Ground state of 20 particles with the inverse-cube repulsion 1/r³ in a 3D harmonic trap

20 identical classical particles move in 3 dimensions, each with the energy U = ρ²/2 at distance ρ from the centre. Each of the 190 pairs adds v = 1/r³, with r the straight-line distance. Enclose the lowest energy E₀ over all configurations.

Bounds are rounded outwards (lower ones down, upper ones up). Gaps come from the printed bounds.

The tangent in r² at r = 2.27 gives v ≥ 0.21372 − 0.024887r² (rounded outwards). As Σ_pairs r² ≤ 20 Σρ², each particle is left with U − 0.49774ρ² ≥ 0, and E₀ ≥ 40.6.

The best of 600 numerical descents (point group Cs), with its particles grouped by ρ, and with distances and energies from the unrounded positions:
particles | ρ | nearest r | ΣU | Σv within
2 | 0.61 to 0.63 | 1.237 | 0.383 | 0.528
18 | 1.77 to 2.01 | 1.43 to 1.55 | 31.774 | 15.047
Pairs between rows add 5.863. The total, verified and rounded up, gives E₀ ≤ 53.60.

Let K(x, x′) = Σ_m K_m(ρ, ρ′) P_m(cos γ), with Legendre polynomials of the angle γ at the centre. If each K_m is a positive semidefinite form in a few functions of ρ, then Σ_ij K, with i = j included, is a sum of squares. Subtracting it and sharing the one-body terms among the pairs gives E₀ ≥ 190 min [v − 2K(x, x′) + W(x) + W(x′)] with W = [U − K(x, x)]/19. With functions adapted to the trial configuration above, a semidefinite program picks K at sampled positions, and the minimum is then bounded rigorously on small cells, and far out by the growth of U. Its dual, the relaxed optimum, is a pair distribution that no configuration need have. The table gives its (uncertified) particle count and mean ρ in zones cut midway between the rows above. Gaps are relative to 20a|v′(a)| = 16.8, with a = 1.53 the median nearest distance.
functions for m = 0, 1, … | relaxed optimum | lower bound | gap | seconds
3 1 1 1 | 1.47 at 0.8, 18.53 at 1.59 | 44.76 | 53% | 4.9
4 2 2 1 1 | 1.06 at 0.39, 18.94 at 1.76 | 51.10 | 15% | 4.8
4 3 2 2 1 1 1 | 1.61 at 0.31, 18.39 at 1.83 | 52.44 | 6.9% | 5.4
5 4 3 3 2 2 2 1 1 | 1.55 at 0.47, 18.45 at 1.85 | 53.32 | 1.7% | 4.8
6 4 4 3 3 3 2 2 1 1 1 0 1 | 1.57 at 0.46, 18.43 at 1.86 | 53.37 | 1.4% | 6.9

A harmonic costs nothing on a thin shell where its own sum vanishes. On the trial's largest row, the unrounded angles give Σ_ij P_m(cos γ) = 0.0003, 0.03, 0.01, 0.29, 0.21, 0.94, 61.03, 41.81, 11.33, 9.3, 0.85, 11.1 for m = 1 to 12. Of the best kernel's gap of 0.23 (with shares from unrounded values), 19% is the trial's Σ_ij K, led by m = 4 (6%), m = 9 (3%) and m = 6 (3%). Passing from sampled positions to whole cells loses 15%, and the rest is pairs above the minimum.

The number n of particles with ρ < 1.1875 is 2 in the trial and 1.57 in the best kernel's relaxed optimum. Once n is fixed, pairs with two, one or no particles there can have separate minima. For n = 2 a new kernel gives 1 × 0.28687 + 36 × 0.28178 + 153 × 0.28085 ≥ 53.40. One more kernel is made for n = 0 to 1 together and one for n = 3 to 20 together (22 s in all), and each n takes the best bound from any kernel, the earlier ones included:
n | E, at least
0 | 53.45
1 | 53.42
2 | 53.40
3 | 53.46
4 | 53.55
5 to 20 | 53.65
Bounds above 53.60 rule out all but n = 0 to 4 for a ground state. In all, 53.40 ≤ E₀ ≤ 53.60, a gap of 1.2% against the tangent's 77%.